A sum of squares for a cluster–Ising model on a pentagon

Each site has a spin ½ with Pauli matrices X, Y, Z, and a string is a product of these. Enclose the lowest eigenvalue E₀ of
  (a) H = −X₁Z₂Z₅ − Z₁X₂Z₃ − Z₂X₃Z₄ − Z₃X₄Z₅ − Z₁Z₄X₅ + Z₁Z₂ + Z₁Z₅ + Z₂Z₃ + Z₃Z₄ + Z₄Z₅
  (b) H = −3X₁Z₂Z₅ − 3Z₁X₂Z₃ − 3Z₂X₃Z₄ − 3Z₃X₄Z₅ − 3Z₁Z₄X₅ + 4X₁X₂ + 4X₁X₅ + 4X₂X₃ + 4X₃X₄ + 4X₄X₅
  (c) H = −3X₁Z₂Z₅ − 3Z₁X₂Z₃ − 3Z₂X₃Z₄ − 3Z₃X₄Z₅ − 3Z₁Z₄X₅ − 2X₁X₂ − 2X₁X₅ − 2X₂X₃ − 2X₃X₄ − 2X₄X₅

Bounds are rounded outwards (lower ones down, upper ones up). Unless stated otherwise, percentages come from the rounded numbers as printed.

(a) Giving each term its own lowest eigenvalue, E₀ ≥ −10. The aim is to write the energy as a constant plus squares A†A, whose means cannot be negative. H is unchanged by the site permutations (1 2 3 4 5) and (1 2)(3 5). Average the ground state over the group that these generate, and write ≃ between operators that then have equal means. Then H ≃ −5Z₁X₂Z₃ + 5Z₁Z₂. In A†A, two strings with real coefficients leave a cross term only if they commute, and a relative factor i reverses that. Take
  A₁ = 12 − 10X₁Z₂Z₅ + 6Z₁Z₂ − 2X₁ + 4iY₁Z₂ − Z₁Z₄
    A₁†A₁ = 301 − 240X₁Z₂Z₅ + 160Z₁Z₂ − 24Z₁Z₄ + 40Z₂Z₅ + 80Z₁Z₅ − 12Z₂Z₄ − 8X₁Z₂Z₄ ≃ 301 − 240Z₁X₂Z₃ + 240Z₁Z₂ + 4Z₁Z₃ − 8Z₁X₂Z₄
Let W = A₁†A₁, and compare it with the energy term by term:
operator | coefficient in W | in 48H
Z₁X₂Z₃ | −240 | −240
Z₁Z₂ | 240 | 240
Z₁Z₃ | 4 | 0
Z₁X₂Z₄ | −8 | 0
1 | 301 | 0
So 48H ≃ W − 301 − 4Z₁Z₃ + 8Z₁X₂Z₄. As ⟨W⟩ ≥ 0 and no string's mean exceeds 1 in size, E₀ ≥ (−301 − 4 − 8)/48 = −313/48 ≥ −6.5209.

For an upper bound, start from the state with Z₁X₂Z₃ = Z₂X₃Z₄ = Z₁Z₄X₅ = X₁Z₂Z₅ = Z₃X₄Z₅ = 1. With c = cos θ and s = sin θ, U = exp(iθG/2) has U†PU = cP + i·sPG if P anticommutes with G. Apply U in turn for
  G = Z₂Y₃, c₁ = 15/17, s₁ = −8/17
  G = Z₁Y₂, c₂ = 15/17, s₂ = −8/17
  G = Z₁Y₅, c₃ = 15/17, s₃ = −8/17
  G = Y₁Z₂, c₄ = 15/17, s₄ = −8/17
Only products of the fixed strings have nonzero means in the starting state, so ⟨X₁Z₂Z₅⟩ = c₄ = 15/17, ⟨Z₁X₂Z₃⟩ = c₂ = 15/17, ⟨Z₂X₃Z₄⟩ = c₁c₂ = 225/289, ⟨Z₃X₄Z₅⟩ = c₁c₃ = 225/289, ⟨Z₁Z₄X₅⟩ = c₃c₄ = 225/289, ⟨Z₁Z₂⟩ = s₁s₂s₃s₄ = 4096/83521, ⟨Z₁Z₅⟩ = s₄ = −8/17, ⟨Z₂Z₃⟩ = s₂ = −8/17, ⟨Z₃Z₄⟩ = s₁ = −8/17, ⟨Z₄Z₅⟩ = s₃ = −8/17. This gives ⟨H⟩ = −15/17 − 15/17 − 225/289 − 225/289 − 225/289 + 4096/83521 − 8/17 − 8/17 − 8/17 − 8/17 ≤ −5.9336.

Hence −6.5209 ≤ E₀ ≤ −5.9336, a gap of 9.9% of the trial energy's depth below the spectrum's mean (at 0). Numerically (uncertified) E₀ ≈ −6.1554, so the lower bound has 62% of the slack.

(b) Term by term, E₀ ≥ −35. Average as before. Then H ≃ −15Z₁X₂Z₃ + 20X₁X₂. Take
  A₁ = 7 − 5X₁Z₂Z₅ + X₁X₂ + 3X₁X₅ + 3X₄X₅ − X₂X₄
    A₁² = 94 − 70X₁Z₂Z₅ + 14X₁X₂ + 42X₁X₅ + 42X₄X₅ − 14X₂X₄ + 16X₁X₄ ≃ 94 − 70Z₁X₂Z₃ + 98X₁X₂ + 2X₁X₃
Let W = A₁²:
operator | in W | in 5H
Z₁X₂Z₃ | −70 | −75
X₁X₂ | 98 | 100
X₁X₃ | 2 | 0
1 | 94 | 0
So 5H ≃ W − 94 − 5Z₁X₂Z₃ + 2X₁X₂ − 2X₁X₃. Thus E₀ ≥ (−94 − 5 − 2 − 2)/5 = −103/5 = −20.6.

For an upper bound, start from the state with Z₁X₂Z₃ = Z₂X₃Z₄ = Z₁Z₄X₅ = X₁Z₂Z₅ = Z₃X₄Z₅ = 1. Apply U in turn for
  G = Y₁Z₄, c₁ = 24/25, s₁ = 7/25
  G = Y₂Z₄, c₂ = 24/25, s₂ = 7/25
  G = Z₂Y₄, c₃ = 24/25, s₃ = 7/25
  G = X₁Y₂X₃Z₄, c₄ = 24/25, s₄ = 7/25
Then ⟨X₁Z₂Z₅⟩ = c₁c₂c₄ = 13824/15625, ⟨Z₁X₂Z₃⟩ = c₁c₂c₃c₄ = 331776/390625, ⟨Z₂X₃Z₄⟩ = c₂c₃c₄ = 13824/15625, ⟨Z₃X₄Z₅⟩ = c₁c₂c₃ = 13824/15625, ⟨Z₁Z₄X₅⟩ = c₁c₃c₄ = 13824/15625, ⟨X₁X₂⟩ = −c₂c₃s₄ = −4032/15625, ⟨X₁X₅⟩ = −s₁ = −7/25, ⟨X₂X₃⟩ = −s₂c₃c₄ = −4032/15625, ⟨X₃X₄⟩ = −c₂s₃c₄ = −4032/15625, ⟨X₄X₅⟩ = −s₁s₂s₃s₄ = −2401/390625. This gives ⟨H⟩ = −3·(13824/15625) − 3·(331776/390625) − 3·(13824/15625) − 3·(13824/15625) − 3·(13824/15625) + 4·(−4032/15625) + 4·(−7/25) + 4·(−4032/15625) + 4·(−4032/15625) + 4·(−2401/390625) ≤ −17.4060.

Hence −20.6 ≤ E₀ ≤ −17.4060, a gap of 18% of the trial energy's depth below the spectrum's mean (at 0). Numerically E₀ ≈ −18.5015, so the lower bound has 66% of the slack.

(c) Term by term, E₀ ≥ −25. Average as before. Then H ≃ −15Z₁X₂Z₃ − 10X₁X₂. Take
  A₁ = 6Y₁Z₃ + 4Z₁Y₄ − Z₃Y₅ + 2iX₁X₃ − iX₁X₄ − 2iX₃X₅ − 6Y₁X₂Z₄X₅
    A₁†A₁ = 98 − 12Y₁Y₅ − 12Z₁Z₃X₄ + 24Y₁Y₃X₅ − 72X₂Z₃Z₄X₅ − 8Z₁Z₃Y₄Y₅ − 16Y₁X₃Y₄ − 48X₁X₂X₄X₅ + 4X₁Y₃Y₅ − 4X₃X₄ − 8X₁X₅ − 24Z₁X₂X₃Z₄X₅ + 4X₁X₃X₄X₅ ≃ 98 − 12Y₁Y₂ − 12Z₁X₂Z₄ + 12Y₁X₂Y₄ − 72X₁Z₂Z₃X₄ − 8Z₁Y₂Y₃Z₄ − 44X₁X₂X₃X₄ − 12X₁X₂ − 24Z₁X₂Z₃X₄X₅
  A₂ = 8 − 3Z₁X₂Z₃ − 2Z₂X₃Z₄ − 4Z₃X₄Z₅ − X₁X₂ − X₁X₅ − 2X₂X₃ − X₃X₄ + 2iY₁Z₃ + iZ₃Y₅ − X₁X₄ + X₂X₄ − X₂X₅ − 2iX₁Y₂X₃Z₄
    A₂†A₂ = 112 − 44Z₁X₂Z₃ − 36Z₂X₃Z₄ − 64Z₃X₄Z₅ − 20X₁X₂ − 14X₁X₅ − 34X₂X₃ − 20X₃X₄ − 18X₁X₄ + 22X₂X₄ − 14X₂X₅ + 4Z₁Y₂Y₃Z₄ + 24Z₁X₂X₄Z₅ − 2Z₁Z₃X₄ + 10Z₁Z₃X₅ + 4Y₁Z₂Y₃Z₄ + 16Z₂Y₃Y₄Z₅ − 4Z₂Y₃Z₄Y₅ + 8Y₂X₃Y₄ + 8X₁X₂Z₃X₄Z₅ − 8X₄X₅ + 10X₁Z₃Z₅ − 6X₂Z₃Z₅ + 6X₁X₃ + 6X₁X₂X₃X₄ + 4X₁X₂X₃X₅ + 2X₁X₃X₄X₅ − 8Y₁X₂Y₃ − 4X₂Y₃Y₅ + 4X₃X₅ − 8X₁Z₂Z₄ − 4Y₁Y₃X₄ − 2Y₃X₄Y₅ + 2X₂X₃X₄X₅ + 4X₁Y₂Y₄ + 4Y₁Y₅ ≃ 112 − 144Z₁X₂Z₃ − 96X₁X₂ + 20Z₁Y₂Y₃Z₄ + 24X₁Z₂Z₃X₄ + 4Z₁X₂Z₄ − 2Y₁X₂Y₃ + 8Z₁X₂Z₃X₄X₅ + 14X₁X₂X₃X₄ − 4Y₁X₂Y₄ + 4Y₁Y₂
Let W = A₁†A₁ + 3A₂†A₂:
operator | in W | in 30H
Z₁X₂Z₃ | 3·(−144) = −432 | −450
X₁X₂ | −12 + 3·(−96) = −300 | −300
Y₁Y₂ | −12 + 3·4 = 0 | 0
Z₁X₂Z₄ | −12 + 3·4 = 0 | 0
Y₁X₂Y₄ | 12 + 3·(−4) = 0 | 0
X₁Z₂Z₃X₄ | −72 + 3·24 = 0 | 0
Z₁Y₂Y₃Z₄ | −8 + 3·20 = 52 | 0
X₁X₂X₃X₄ | −44 + 3·14 = −2 | 0
Z₁X₂Z₃X₄X₅ | −24 + 3·8 = 0 | 0
Y₁X₂Y₃ | 3·(−2) = −6 | 0
1 | 98 + 3·112 = 434 | 0
So 30H ≃ W − 434 − 18Z₁X₂Z₃ − 52Z₁Y₂Y₃Z₄ + 2X₁X₂X₃X₄ + 6Y₁X₂Y₃. Thus E₀ ≥ (−434 − 18 − 52 − 2 − 6)/30 = −256/15 ≥ −17.0667.

For an upper bound, start from the state with Z₁X₂Z₃ = Z₂X₃Z₄ = Z₁Z₄X₅ = X₁Z₂Z₅ = Z₃X₄Z₅ = 1. Apply U in turn for
  G = Y₂Z₅, c₁ = 40/41, s₁ = −9/41
  G = Z₃Y₅, c₂ = 40/41, s₂ = −9/41
  G = Y₃Z₅, c₃ = 40/41, s₃ = −9/41
Then ⟨X₁Z₂Z₅⟩ = c₁c₂ = 1600/1681, ⟨Z₁X₂Z₃⟩ = c₁c₃ = 1600/1681, ⟨Z₂X₃Z₄⟩ = ⟨Z₁Z₄X₅⟩ = c₁c₂c₃ = 64000/68921, ⟨Z₃X₄Z₅⟩ = c₂c₃ = 1600/1681, ⟨X₁X₂⟩ = −s₁ = 9/41, ⟨X₁X₅⟩ = ⟨X₂X₃⟩ = 0, ⟨X₃X₄⟩ = −c₂s₃ = 360/1681, ⟨X₄X₅⟩ = −s₂c₃ = 360/1681. This gives ⟨H⟩ = −3·(1600/1681) − 3·(1600/1681) − 3·(64000/68921) − 3·(1600/1681) − 3·(64000/68921) − 2·(9/41) − 2·(360/1681) − 2·(360/1681) ≤ −15.4335.

Hence −17.0667 ≤ E₀ ≤ −15.4335, a gap of 11% of the trial energy's depth below the spectrum's mean (at 0). Numerically E₀ ≈ −15.9806, so the lower bound has 67% of the slack. Of the unrounded lower bound's slack in the ground state, in shares rounded to add up, the squares in turn hold 27%, 33%, and the leftover terms 40%.